An infinite square sheet of F, with a cell of 2.8 bohr and model ions

The sheet has two perpendicular axes of 2.8 bohr, and each cell holds F at (0, 0, 0), given as two fractions of those axes and a height z in bohr. The atoms are clamped model ions, with Z = 7, r_c = 0.49 for F. They repel as point charges, and attract an electron by −Z[erf(2r/r_c + 2) + erf(2r/r_c − 2)]/2r. Electrons, N = 7 per cell, move in all of three-dimensional space with kinetic energy p²/2 and repulsion 1/r (atomic units). Bound the ground-state energy per cell, e, in the limit of large periodic supercells. Then do the same for a second geometry (triangular sheet), with N = 7. That sheet has two axes of 2.9 bohr at 120°, and each cell holds F at (0, 0, 0), given as two fractions of those axes and a height z in bohr.

Bounds are rounded outwards (lower ones down, upper ones up). Gaps, percentages and bounds on energy differences come from the printed numbers.

From below. Replace the repulsion by erf(r/s)/r with s = 0.88, which is smaller and has a positive Fourier transform. Its energy then lies above its tangent at any reference charge (Onsager). Neutralize each ion by Gaussian clouds ∝ exp(−r²/w²), with the charges 5.8 (w = 1.1) + 1.2 (w = 2.6). The electrons become independent, and a cloud of charge q adds q erf(r/√(w² + s²))/r to its ion's potential, which makes it short-ranged:

r | 0.3 | 0.5 | 1 | 2
F | 1.9 | −2.4 | −2.5 | −0.31

The constants per cell are −N/(s√π) = −4.488 for the electrons' self-energy, −13.490 for the clouds', and 3.383 from the leftover repulsions Σqq′ erfc(d/√(w² + w′² + s²))/d between sites at distance d. They come from these pairs, at unrounded d:

pair | d | number per cell | energy
F–F | 2.800 | 2 | 2.741
F–F | 3.960 | 2 | 0.540
F–F | 5.600 | 2 | 0.056
F–F | 6.261 | 4 | 0.042
F–F | 7.920 | 2 | 0.002
others | – | – | 0.002

Neumann walls can only lower the levels, so cut space at a centred slab of thickness 8. Outside it the potential exceeds −0.036, so nothing there lies below the Fermi level, −0.0587. Each screened ion's potential is negative from the walls on, so adding its mirror images lowers the potential inside and makes it periodic. Those bands are certified with 1049 cosine and plane waves, where a Schur complement for the others costs 0.0032, and on 121 k-points, where concavity in k costs 0.073. With both allowances they sum to at least −6.328, and the occupied ones, with all but the farthest waves' part of that complement, are:

band | parity | near k = 0 | sampled range | electrons | energy
1 | even in z | −2.082 | −2.082 to −1.272 | 2 | −3.512
2 | even in z | −0.092 | −1.159 to −0.092 | 2 | −1.466
3 | even in z | 0.172 | −0.807 to 0.503 | 1 | −0.359
4 | odd in z | −0.787 | −0.787 to −0.007 | 1.98 | −0.916
5 | even in z | 0.204 | −0.135 to 0.546 | 0.02 | −0.002
The energies total −6.255. Concavity, the farthest waves and rounding take off another 0.073.

From above. Take Bloch orbitals that vanish on the walls (988 waves, periodic parts frozen around each of 36 k-points). Confining the electric field to the slab can only raise its energy (Thomson), which bounds the electrostatics by an Ewald sum over mirror images, whose cores only repel. The freezing damps exchange at separation r by no more than a factor 1 − (r/9.2)², and what lies beyond is negative and dropped.

trial state | kinetic | ions and Hartree ≤ | exchange ≤ | e ≤ | time
unpolarized | 9.597 | −23.345 | −3.419 | −17.16 | 5 s

The lower bound depends on the clouds as follows, each with its own s. The sums list the three constants in the order above, and gaps are relative to the trial state's exchange energy.

clouds | s | constants + bands | e ≥ | gap to −17.16, over 3.419 | time
points (w = 0) | 1.5 | −2.633 − 18.430 + 0.295 − 3.839 | −24.61 | 218% | 1 s
7 (w = 1.3) | 0.9 | −4.388 − 13.506 + 2.013 − 5.105 | −20.99 | 112% | 0.8 s
5.8 (w = 1.1) + 1.2 (w = 2.6) | 0.88 | −4.488 − 13.490 + 3.383 − 6.328 | −20.93 | 110% | 0.7 s

At fixed clouds, s trades two losses, measured here in the best trial state: the dropped repulsion erfc(r/s)/r, mirror images included, and the energy of the density's fluctuations about its mean.

s | dropped repulsion | fluctuations | constants + bands | e ≥
0.4 | 0.299 | 6.71 | −9.873 − 14.790 + 2.791 − 3.083 | −24.96
0.62 | 0.753 | 3.48 | −6.370 − 14.268 + 2.995 − 4.155 | −21.80
0.88 | 1.59 | 1.94 | −4.488 − 13.490 + 3.383 − 6.328 | −20.93
1.1 | 2.54 | 1.30 | −3.590 − 12.765 + 3.852 − 8.869 | −21.38
1.3 | 3.58 | 0.957 | −3.038 − 12.097 + 4.407 − 11.504 | −22.24

The walls can also be moved in. The spreads are the electrons' uncertified rms z.

slab | potential outside ≥ | e ≥ (Neumann) | spread | e ≤ (Dirichlet) | spread
5 | −0.32 | −21.35 | some at the floor | −16.92 | 0.805
6 | −0.16 | −21.02 | some at the floor | −17.06 | 0.870
8 | −0.036 | −20.93 | 0.860 | −17.16 | 0.929

So −20.93 ≤ e ≤ −17.16, a gap of 0.539 per electron. Per cell it is 110% of the trial exchange energy and 22% of the upper bound's size. Narrowing the slab to 5 costs 0.42 below and 0.24 above, and there the proved floor outside, which is not sharp, limits the Fermi level. At s = 0.88 the two losses make up 42.2% and 51.5% of the gap, and the band sum's allowances 2.0%, which leaves 4.3% for the rest.

The second sheet. With s = 0.88 and the clouds 5.1 (w = 1) + 1.9 (w = 2.1), the pair terms include 3.051 from 3 F–F at 2.900, 0.097 from 3 F–F at 5.023, 0.025 from 3 F–F at 5.800 and 0.001 from 6 F–F at 7.673. In a slab of 8, the floor outside is −0.014 and the bands fill to that floor:

band | parity | near k = 0 | sampled range | electrons | energy
1 | even in z | −2.051 | −2.051 to −1.319 | 2 | −3.342
2 | even in z | −0.060 | −1.082 to 0.027 | 1.83 | −1.210
3 | even in z | 0.564 | −0.829 to 0.564 | 1.11 | −0.322
4 | odd in z | −0.752 | −0.752 to −0.044 | 2 | −0.758
The floor takes the other 0.06 of the 7 electrons, with energy −0.0008. The energies total −5.633. Concavity, the farthest waves and rounding take off another 0.052.

trial state | kinetic | ions and Hartree ≤ | exchange ≤ | e ≤ | time
unpolarized | 9.611 | −23.255 | −3.394 | −17.03 | 7 s

clouds | s | constants + bands | e ≥ | gap to −17.03, over 3.394 | time
points (w = 0) | 1.5 | −2.633 − 18.430 + 0.317 − 3.965 | −24.72 | 227% | 1 s
7 (w = 1.3) | 0.88 | −4.488 − 13.563 + 2.257 − 5.109 | −20.91 | 114% | 0.9 s
5.1 (w = 1) + 1.9 (w = 2.1) | 0.88 | −4.488 − 13.864 + 3.174 − 5.685 | −20.87 | 113% | 1 s

s | dropped repulsion | fluctuations | constants + bands | e ≥
0.4 | 0.301 | 6.73 | −9.873 − 15.297 + 2.516 − 2.513 | −25.17
0.62 | 0.762 | 3.50 | −6.370 − 14.717 + 2.743 − 3.522 | −21.87
0.88 | 1.62 | 1.96 | −4.488 − 13.864 + 3.174 − 5.685 | −20.87
1.1 | 2.61 | 1.33 | −3.590 − 13.083 + 3.704 − 8.395 | −21.37
1.3 | 3.70 | 0.982 | −3.038 − 12.371 + 4.331 − 11.231 | −22.31

slab | potential outside ≥ | e ≥ (Neumann) | spread | e ≤ (Dirichlet) | spread
5 | −0.23 | −21.18 | some at the floor | −16.81 | 0.801
6 | −0.092 | −20.94 | some at the floor | −16.95 | 0.850
8 | −0.014 | −20.87 | some at the floor | −17.03 | 0.959

So −20.87 ≤ e ≤ −17.03, a gap of 0.549 per electron. Per atom, the second energy minus the first lies between −3.71 and 3.90, though the upper bounds alone differ by 0.13.